A quantum dot of 17 unit cubes in three layers

Layer 1:
A · ·
B C ·
D E ·

Layer 2:
F G ·
H I J
K L M

Layer 3:
· · ·
N O P
Q · ·

Layers are stacked along z, with x to the right and y up the page. Bound the lowest eigenvalue λ of the continuum −∇² in the union of A to Q, with ψ = 0 on its surface. How much does λ rise when one cube is removed?

Bounds, including those on each rise, are rounded outwards (lower ones down, upper ones up). Gaps and rises come from the printed bounds.

Enlarging the dot lowers λ, so the enclosing 3×3×3 box gives λ ≥ π²(1/9 + 1/9 + 1/9) ≥ 3.289. The ball of the same volume 17, with a radius just under 1.5951, lies lower too (Faber–Krahn), so λ ≥ π²/1.5951² ≥ 3.879. Along a wall-to-wall chord of length ℓ, the kinetic energy is at least π²/ℓ² per unit probability. Summed over the axis-parallel chords through a point, 1/ℓ² is 1/9 + 1/9 + 1/9 = 1/3 in H, I and K; 1/9 + 1/9 + 1/4 = 17/36 in B, D, L and N; 1/9 + 1/4 + 1/4 = 11/18 in C, F and J; 1/4 + 1/4 + 1/4 = 3/4 in E; 1/9 + 1/9 + 1 = 11/9 in O; 1/9 + 1/4 + 1 = 49/36 in A, G, M, P and Q. So λ ≥ π²/3 ≥ 3.289.

A plane section, which costs at least its own lowest level (certified separately), can replace two of the chords. Each cube then pays for its section and for the chord normal to it.

normal | sections and their lower bounds | a cheapest cube | λ ≥
x | ABDFHKNQ 2.72; CEGILO 4.31; JMP 9.58 | H: 2.72 + π²/9 | 3.81
y | BCHIJNOP 2.72; DEKLMQ 4.47; AFG 9.58 | B: 2.72 + π²/9 | 3.81
z | FGHIJKLM 2.72; ABCDE 4.69; NOPQ 9.35 | H: 2.72 + π²/9 | 3.81

The inscribed 2×2×2 box BCDEHIKL gives λ ≤ 3π²/4 ≤ 7.403. A better trial state mixes the normalized ground states of four boxes, each extended by zero: u₁ on BCDEHIKL (2×2×2, level 7.403), u₂ on BDHKNQ (1×2×3, level 13.44), u₃ on FGHIKL (2×3×1, level 13.44) and u₄ on HIJNOP (3×1×2, level 13.44). Where they overlap, (∫uᵢuⱼ, ∫∇uᵢ·∇uⱼ) is (0.486, 2.94) for u₁u₂ and u₁u₃; (0.154, 0.170) for u₁u₄; (0.348, 1.63) for u₂u₃ and u₃u₄; (0.174, 0.812) for u₂u₄. These are rounded to the safe side, and ψ = 10u₁ + u₂ + u₃ + 2u₄ has ∫ψ² ≥ 134.384 and ∫|∇ψ|² ≤ 958.368, so λ ≤ 7.132.

Hersch's method gives each shared face its own number p, and adds p∫ψ² over that face to the energy on one side and −p∫ψ² on the other, which changes nothing in total. Each cube then separates into intervals with these Robin coefficients at their ends (∞ at walls), and λ is at least the lowest cube's level. The table gives each interval's two coefficients and its ground state, with rounded constants and coordinates measured within the cube, and adds up the exact levels, each rounded down.

cube | x ends: ground state | y | z | level ≥
A | (∞, ∞): sin(πx) | (−1.9, ∞): sinh(1.80(1−y)) | (∞, −1.3): sinh(0.978z) | 9.86 − 3.24 − 0.96 = 5.66
B | (∞, 0.1): sin(1.63x) | (0.3, 1.9): sin(1.23(1−y) + 0.58) | (∞, −0.5): sin(1.17z) | 2.66 + 1.52 + 1.35 = 5.53
C | (−0.1, ∞): sin(1.50(1−x)) | (0.3, ∞): sin(1.74(1−y)) | (∞, −0.9): sin(0.542z) | 2.26 + 3.03 + 0.29 = 5.58
D | (∞, −0.3): sin(1.35x) | (∞, −0.3): sin(1.35y) | (∞, −0.2): sin(1.43z) | 1.82 + 1.82 + 2.05 = 5.69
E | (0.3, ∞): sin(1.74(1−x)) | (∞, −0.3): sin(1.35y) | (∞, −0.7): sin(0.921z) | 3.03 + 1.82 + 0.84 = 5.69
F | (∞, 0.4): sin(1.79x) | (−1.6, ∞): sinh(1.43(1−y)) | (1.3, ∞): sin(2.12(1−z)) | 3.20 − 2.04 + 4.49 = 5.65
G | (−0.4, ∞): sin(1.26(1−x)) | (−2.4, ∞): sinh(2.36(1−y)) | (∞, ∞): sin(πz) | 1.59 − 5.56 + 9.86 = 5.89
H | (∞, 0): sin(πx/2) | (0.4, 1.6): cos(1.23y − 0.31) | (0.5, 1.6): cos(1.27z − 0.37) | 2.46 + 1.51 + 1.62 = 5.59
I | (0, 2.1): cos(1.09x) | (0.7, 2.4): sin(1.47(1−y) + 0.55) | (0.9, 2.1): cos(1.49z − 0.54) | 1.19 + 2.15 + 2.23 = 5.57
J | (−2.1, ∞): sinh(2.03(1−x)) | (1.2, ∞): sin(2.09(1−y)) | (∞, 2.1): sin(2.31z) | −4.12 + 4.37 + 5.33 = 5.58
K | (∞, 0.1): sin(1.63x) | (∞, −0.4): sin(1.26y) | (0.2, 1.9): sin(1.18(1−z) + 0.56) | 2.66 + 1.59 + 1.39 = 5.64
L | (−0.1, 2): sin(1.01(1−x) + 0.47) | (∞, −0.7): sin(0.921y) | (0.7, ∞): sin(1.92(1−z)) | 1.01 + 0.84 + 3.68 = 5.53
M | (−2, ∞): sinh(1.92(1−x)) | (∞, −1.2): sinh(0.790y) | (∞, ∞): sin(πz) | −3.67 − 0.63 + 9.86 = 5.56
N | (∞, 0.4): sin(1.79x) | (1.3, ∞): sin(2.12(1−y)) | (−1.6, ∞): sinh(1.43(1−z)) | 3.20 + 4.49 − 2.04 = 5.65
O | (−0.4, 1): sin(0.408(1−x) + 0.39) | (∞, ∞): sin(πy) | (−2.1, ∞): sinh(2.03(1−z)) | 0.16 + 9.86 − 4.12 = 5.90
P | (−1, ∞): (1−x) | (∞, ∞): sin(πy) | (−2.1, ∞): sinh(2.03(1−z)) | 9.86 − 4.12 = 5.74
Q | (∞, ∞): sin(πx) | (∞, −1.3): sinh(0.978y) | (−1.9, ∞): sinh(1.80(1−z)) | 9.86 − 0.96 − 3.24 = 5.66

Hence λ ≥ 5.53, set by B and L, which beats the planes' 3.81. Subdividing tightens this. Each row below uses the optimal p on its grid for the lower bound, and Rayleigh–Ritz with piecewise triquadratic functions for the upper one. Graded parts grow as 1:3:5 from both ends.

parts per side | numbers p | functions | lower | upper | gap/upper | time
1 | 27 | 57 | 5.61 | 6.28 | 11% | 20 ms
2 equal | 312 | 739 | 5.76 | 6.17 | 6.6% | 70 ms
4 equal | 2880 | 7239 | 5.92 | 6.13 | 3.4% | 1.2 s
4 graded | 2880 | 7239 | 5.97 | 6.11 | 2.3% | 1.2 s
6 graded | 10152 | 26027 | 6.034 | 6.101 | 1.1% | 13 s

Removing a cube can only raise λ. The same method encloses the new level, here for seven of the cubes, favouring the well-occupied ones, beside the (uncertified) probability that each held before. Rises are measured from [6.034, 6.101].

removed | probability | lower | upper | rise
C | 8.5% | 7.83 | 8.12 | 28% to 35%
D | 5.9% | 7.07 | 7.36 | 15% to 22%
F | 1.5% | 6.36 | 6.49 | 4.2% to 7.6%
H | 20% | 9.10 | 9.45 | 49% to 57%
I | 22% | 9.74 | 9.99 | 59% to 66%
K | 9.7% | 7.74 | 8.09 | 26% to 35%
L | 11% | 8.00 | 8.28 | 31% to 38%